Bounds on the spin states of ions of spin 1 and 3/2 joined by a ligand at 120°

The cluster has seven orbitals and nine electrons, with model parameters in eV:
- ion A: orbitals d₁ and d₂ at ε = −2.4; U = 4, J = 0.8
- ligand L: orbitals x and y at ε = −6; U = 4, J = 1.2
- ion B: orbitals d₁, d₂ and d₃ at ε = −4.8; U = 4, J = 0.8
Each atom has Σ εᵢnᵢ + U Σ nᵢ↑nᵢ↓, plus Kanamori's (U − 5J/2)nᵢnⱼ − 2J Sᵢ·Sⱼ + J(c†ᵢ↑c†ᵢ↓cⱼ↓cⱼ↑ + h.c.) for each pair of its orbitals. The hopping −t Σσ (c†ᵢσ cⱼσ + h.c.) has t = 0.69 for A(d₁)–L(x); t = −0.69 for B(d₁)–L(x); t = 0.4 for A(d₁)–L(y) and B(d₁)–L(y).

E(S) is this finite model's lowest energy with total spin S, measured from −24.8 eV, the rounded minimum without hopping. Which spin is lowest, and how much of the Hilbert space does a proof need?

Bounds are rounded outwards (lower ones down, upper ones up, after a tiny safety margin that can shift even round values). Differences and percentages come from the printed numbers.

Write n(s) for an atom with n electrons and spin s. The atomic multiplets used below are
- A: 1(1/2) at −2.4; 2(1) at −3.2; 2(0) at −1.6; 3(1/2) at 0.8
- L: 2(1) at −11.6; 2(0) at −9.2 and −6.8; 3(1/2) at −12; 4(0) at −12
- B: 2(1) at −8; 3(3/2) at −9.6; 3(1/2) at −7.2; 4(1) at −5.6; 4(0) at −4

Sort the states of spin S into classes by the multiplet on each atom. If a state's parts have lengths xₖ, then ⟨H⟩ ≥ Σ fₖxₖ² − 2Σ τₖₗxₖxₗ, where fₖ is class k's atomic energy and τₖₗ, for l < k, is the norm of the hopping between two classes. So this comparison matrix's lowest eigenvalue bounds E(S) from below. H also conserves the parity of the electron count in each of {A(d₁), L(x), L(y), B(d₁)}, A(d₂), B(d₂) and B(d₃), so each parity sector can have its own matrix, and E(S) is at least the least of their bounds. Numerically a lowest state lies in (even, odd, odd, odd) for S = 1/2, 3/2 and 5/2. There the matrix has 19 classes for S = 1/2, 14 classes for S = 3/2 and four classes for S = 5/2, of which the table lists the main ones.

class | A L B | f | τ to earlier rows, S = 1/2 | τ to earlier rows, S = 3/2 | τ to earlier rows, S = 5/2 | x² at the bound, S = 1/2 | true weight
1 | 2(1) 4(0) 3(3/2) | 0 | – | – | – | 0.908 | 0.930
2 | 2(0) 4(0) 3(3/2) | 1.6 | no such state | – | no such state | – | –
3 | 2(1) 4(0) 3(1/2) | 2.4 | – | – | no such state | 0.005 | <10⁻⁵
4 | 2(0) 4(0) 3(1/2) | 4 | – | no such state | no such state | 0.00004 | <10⁻⁵
5 | 2(1) 3(1/2) 4(1) | 4 | 0.798 to 1, 0.798 to 3 | 0.798 to 1, 0.798 to 3 | 0.798 to 1 | 0.044 | 0.035
6 | 3(1/2) 3(1/2) 3(3/2) | 4 | 0.798 to 1 | 0.798 to 1, 0.798 to 2 | 0.798 to 1 | 0.037 | 0.034
7 | 1(1/2) 4(0) 4(1) | 4.8 | 0.977 to 5 | 0.977 to 5 | no such state | 0.002 | 0.0003
8 | 2(0) 3(1/2) 4(1) | 5.6 | 0.798 to 4, 0.564 to 7 | 0.798 to 2, 0.564 to 7 | no such state | 0.0001 | 0.00001
9 | 2(1) 3(1/2) 4(0) | 5.6 | 0.798 to 3 | 0.798 to 3 | no such state | 0.0001 | <10⁻⁵
10 | 3(1/2) 4(0) 2(1) | 5.6 | 0.921 to 6 | 0.921 to 6 | no such state | 0.001 | 0.0002
11 | 3(1/2) 3(1/2) 3(1/2) | 6.4 | 0.798 to 3, 0.798 to 4, 0.651 to 10 | 0.798 to 3, 0.651 to 10 | no such state | 0.0004 | <10⁻⁵
12 | 3(1/2) 2(1) 4(1) | 8.4 | 0.798 to 5, 0.460 to 6, 0.691 to 8, 0.798 to 11 | 0.798 to 5, 0.798 to 6, 0.691 to 8, 0.651 to 11 | 0.798 to 5, 0.798 to 6 | 0.001 | 0.0003
13 | 3(1/2) 2(0) 4(1) | 10.8 | 0.691 to 5, 0.651 to 6, 0.399 to 8, 0.460 to 11 | 0.691 to 5, 0.651 to 6, 0.399 to 8, 0.460 to 11 | no such state | 0.0007 | 0.0005
14 | 3(1/2) 2(0) 4(1) | 13.2 | 0.691 to 5, 0.651 to 6, 0.399 to 8, 0.460 to 11 | 0.691 to 5, 0.651 to 6, 0.399 to 8, 0.460 to 11 | no such state | 0.0004 | 0.00009
the rest | … | … | … | … | … | 0.00002 | <0.0001

With their entries unrounded, the whole matrices' lowest eigenvalues are at least −0.3375, −0.3579 and −0.3059. Next, keep all states below a cut in f. Alone they give an upper bound. Keeping their coupling to the rest, whose own block is replaced by floors from its comparison matrix, gives a lower bound. For S = 1/2 the cuts keep 1, 6, 80, 225 and 400 of 490 states. The last row is a verified diagonalization, and the others took 1.4 s in all.

method | E(1/2) | E(3/2) | E(5/2)
classes by charge alone | ≥ −0.6364 | ≥ −0.6361 | ≥ −0.3102
classes by multiplet | ≥ −0.3565 | ≥ −0.3917 | ≥ −0.3102
classes by multiplet and parity | ≥ −0.3375 | ≥ −0.3579 | ≥ −0.3059
cut at 1 eV | [−0.338, 0.001] | [−0.358, 0.001] | [−0.306, 0.001]
cut at 3 eV | [−0.338, 0.001] | [−0.358, 0.001] | [−0.306, 0.001]
cut at 6 eV | [−0.3171, −0.2987] | [−0.3063, −0.2977] | [−0.3035, −0.2961]
cut at 10 eV | [−0.3075, −0.3011] | [−0.3060, −0.3020] | [−0.3035, −0.3034]
cut at 16 eV | [−0.3075, −0.3074] | [−0.3060, −0.3059] | [−0.3035, −0.3034]
all states | [−0.30749, −0.30748] | [−0.30598, −0.30597] | [−0.30346, −0.30345]

For S = 1/2 the multiplet bound in the sector shown misses the last row's upper end by 0.03002 eV, or 9.8% of |E(1/2)|, which measures the gain from hopping. Making the true state's couplings between classes all negative changes nothing, so the slack comes from its parts not attaining the norms and floors. The ground state is a doublet, and the quartet is 1.50 to 1.52 meV higher. Given its upper bound, the rows down to the cut at 6 eV already exclude the other spins shown. Comparing the bounds by multiplet and parity with each other would wrongly favour S = 3/2. Successive intervals from S = 1/2 are in the ratio 1 : 1.67, where a Heisenberg coupling gives 1 : 5/3 and pure double exchange gives equal ones.

With every hopping scaled, the bound by multiplet and parity and a numerical eigenvector give these brackets.

factor | E(1/2) | E(3/2) | E(5/2) | width/|E(1/2)|
0.25 | [−0.01996, −0.01983] | [−0.02004, −0.01982] | [−0.01983, −0.01981] | 0.66%
0.5 | [−0.0807, −0.0788] | [−0.0820, −0.0787] | [−0.07871, −0.07852] | 2.4%
1.5 | [−0.817, −0.666] | [−0.902, −0.660] | [−0.6591, −0.6494] | 23%
2 | [−1.578, −1.134] | [−1.740, −1.118] | [−1.112, −1.088] | 39%